A ring of 18 squares around 2/5 of a flux quantum

A · · · ·
B C D E F
G H ○ I J
K L M N O
P Q R · ·

A flux f = 2/5 threads the hole ○, and the lettered unit squares are field-free, with Neumann walls. Bound the lowest eigenvalue λ₁ of the continuum magnetic Laplacian.

Bounds, including those on the difference between two levels, are rounded outwards (lower ones down, upper ones up). Gaps and that difference come from the printed bounds.

For an upper bound, let ψ have constant modulus, and let its phase change only across the strips from the hole to the outside: D of length 1; GH, IJ and MR of length 2. They add like resistors, to Σ1/length = 5/2, so λ₁ ≤ (4π/5)²/(18×5/2) ≤ 0.141.

From below, split ψ into its means on the squares and a remainder, which costs at least π². That gives 1/λ₁ ≤ 1/a + 1/π², where a is the lowest level of the squares' graph Laplacian, with the phase 4π/5 on LM and QR. Less 0.0508, that matrix has these Gaussian pivots:

square | neighbours | diagonal | pivot
A | B | 0.9492 | 0.949
B | A C G | 2.9492 | 1.896
C | B D H | 2.9492 | 2.422
D | C E | 1.9492 | 1.536
E | D F I | 2.9492 | 2.298
F | E J | 1.9492 | 1.514
G | B H K | 2.9492 | 2.265
H | C G L | 2.9492 | 1.641
I | E J N | 2.9492 | 2.363
J | F I O | 2.9492 | 1.566
K | G L P | 2.9492 | 2.295
L | H K M Q | 3.9492 | 2.514
M | L N R | 2.9492 | 2.551
N | I M O | 2.9492 | 1.964
O | J N | 1.9492 | 0.378
P | K Q | 1.9492 | 1.335
Q | L P R | 2.9492 | 1.236
R | M Q | 1.9492 | 0.00026

All 18 are positive, so a > 0.0508 and λ₁ ≥ 0.0505. On Crouzeix–Raviart triangles of diameter h:

h | edges | Liu's bound | linear Ritz | gap/Ritz | time
1 | 120 | 0.0556 | 0.0712 | 22% | 40 ms
1/2 | 456 | 0.0596 | 0.0659 | 9.6% | 50 ms
1/4 | 1776 | 0.0613 | 0.0639 | 4.1% | 90 ms
1/8 | 7008 | 0.06208 | 0.06307 | 1.6% | 0.4 s

Given Liu's bound on a higher level, Lehmann–Goerisch with quartic elements encloses two.

f | graph bound | given | λ₁ | λ₂ | strips' bound
1/16 | 0.00134 | λ₃ ≥ 0.452 | 0.001678 to 0.001679 | 0.2706 to 0.2707 | π²/2880 ≤ 0.00343
1/8 | 0.00538 | λ₃ ≥ 0.462 | 0.006679 to 0.006681 | 0.2558 to 0.2559 | π²/720 ≤ 0.0138
1/4 | 0.0210 | λ₃ ≥ 0.489 | 0.02615 to 0.02616 | 0.2109 to 0.2110 | π²/180 ≤ 0.0549
3/8 | 0.0451 | λ₃ ≥ 0.511 | 0.05599 to 0.05600 | 0.1612 to 0.1613 | π²/80 ≤ 0.124
2/5 | 0.0505 | λ₃ ≥ 0.514 | 0.06257 to 0.06258 | 0.1520 to 0.1521 | 16π²/1125 ≤ 0.141
7/16 | 0.0580 | λ₃ ≥ 0.517 | 0.07190 to 0.07191 | 0.1399 to 0.1400 | 49π²/2880 ≤ 0.168
1/2 | 0.0649 | λ₃ ≥ 0.519 | 0.08039 to 0.08040 | 0.1295 to 0.1296 | π²/45 ≤ 0.220

At f = 1/2 they avoid crossing by 0.0491 to 0.0493, and the lower quartic state has these probabilities, in percent and uncertified:

 8.3    ·    ·    ·    ·
 7.7  4.9  1.0  0.2  0.8
 8.4  7.0    ○  1.4  1.6
 9.5  8.6  6.5  3.6  2.6
10.3  9.4  8.2    ·    ·